Gap of a frustration-free condensate with 3 modes

N bosons with annihilators a, b, c have the Hamiltonian H/N, where H = B₁†B₁ + 3B₂†B₂ + B₃†B₃ + B₄†B₄ and
B₁ = a² − b²
B₂ = a² − c²
B₃ = ab − b²
B₄ = ac − bc
Bound the least nonzero level Δ as N → ∞.

All bounds are rounded outwards (lower ones down, upper ones up). The percentage width comes from the printed bounds.

H is a sum of positive terms hᵢⱼ, one for each pair of particles. On monomials in the creation operators it acts by differentiation, and is an integer matrix. Two particles: H = [[8,0,−2,−6], [0,1,−2,0], [−2,−1,4,0], [−6,0,0,6]] on a²,ab,b²,c²; H = [[1,−1], [−1,1]] on ac,bc. So a pair term has norm at most 13.341.

Upper bounds. A condensate φ on which every B vanishes has zero energy. Move one boson to an eigenvector of the weighted sum of ∇B∇Bᵀ/|φ|². That state is an eigenstate of H/N up to an error of order 1/√N, so each nonzero eigenvalue x is at least Δ. For example, by amplitudes a:b:c,
1:1:1 has [[6,−2,−4], [−2,2,0], [−4,0,4]], x(x² − 12x + 24) = 0, so Δ ≤ 6 − 2√3 ≤ 2.5359.

Lower bounds. H² sums products of pair terms that coincide (≥ 0), share one particle (T) or are disjoint (R ≥ 0). If T + tR ≥ κH for n particles and some fixed t, averaging over the n-subsets of N particles gives T + tR(n − 3)/(N − 3) ≥ κH(N − 2)/(n − 2). For large N the left side is at most H², so Δ ≥ κ/(n − 2). For n = 3, κ is the least generalized eigenvalue away from the zero mode. On the classes of connected states on which H acts:
a³,a²b,ab²,ac²,b³,bc²: H = [[24,0,−2,−6,0,0], [0,10,−2,0,−6,−6], [−6,−2,6,0,−6,0], [−18,0,0,8,0,−2], [0,−2,−2,0,12,0], [0,−6,0,−2,0,8]], T = [[384,0,−36,−108,12,12], [0,42,−14,12,−48,−24], [−108,−14,36,24,−66,12], [−324,12,24,100,0,−28], [12,−16,−22,0,102,0], [36,−24,12,−28,0,28]], 30κ⁵ − 969κ⁴ + 9822κ³ − 34330κ² + 14792κ + 58176 = 0, κ = −0.9848
a²c,abc,b²c,c³: H = [[10,−1,−2,−18], [−2,3,−4,0], [−2,−2,6,0], [−6,0,0,18]], T = [[106,−9,−4,−252], [−18,12,−18,36], [−4,−9,22,0], [−84,6,0,216]], 5κ³ − 93κ² + 411κ − 480 = 0, κ = 1.905
That proves nothing.
For n = 4, t = 1, κ is the least generalized eigenvalue away from the zero mode. On the classes of connected states on which H acts:
the 9 states connected to a⁴: κ = 1.467
a³c,a²bc,ab²c,ac³,b³c,bc³: H = [[27,−1,−2,−18,0,0], [−3,13,−4,0,−6,−18], [−6,−4,9,0,−9,0], [−18,0,0,21,0,−3], [0,−2,−3,0,15,0], [0,−6,0,−3,0,21]], T + R = [[750,−34,−44,−612,24,72], [−102,192,−54,108,−60,−360], [−132,−54,102,72,−156,72], [−612,36,24,552,0,−120], [24,−20,−52,0,192,0], [72,−120,24,−120,0,336]], κ = 3.806
So Δ ≥ 0.733.

Lower bounds on Δ as n grows. Knabe's version uses only the n-particle gap ε and the pair term's norm, and the other columns are κ/(n − 2):
n | largest matrix | gap ε of H ≥ | Knabe (ε − 13.341)/(n − 2) | t = 0 | t = 1 | t = 100 | seconds
3 | 6 | 3.705 | none | fails (≈ −0.98) | fails (≈ −0.98) | fails (≈ −0.98) | 0.01
4 | 9 | 6.338 | none | 0.0839 | 0.733 | 2.18 | 0.03
5 | 12 | 9.009 | none | 0.640 | 1.41 | 2.41 | 0.03
7 | 20 | 14.38 | 0.2078 | 1.13 | 2.00 | 2.514 | 0.03
10 | 36 | 22.19 | 1.10 | 1.42 | 2.25 | 2.5292 | 0.04
15 | 72 | 34.93 | 1.66 | 1.61 | 2.37 | 2.5322 | 0.06
25 | 182 | 60.32 | 2.04 | 1.75 | 2.446 | 2.5339 | 0.2

So 2.5339 ≤ Δ ≤ 2.5359, a width of 0.079% of the upper bound. A worst state (uncertified) at n = 25, t = 100 has mean composition 32:35:33%, against 33:33:33% (100% in all before rounding) for the best condensate above.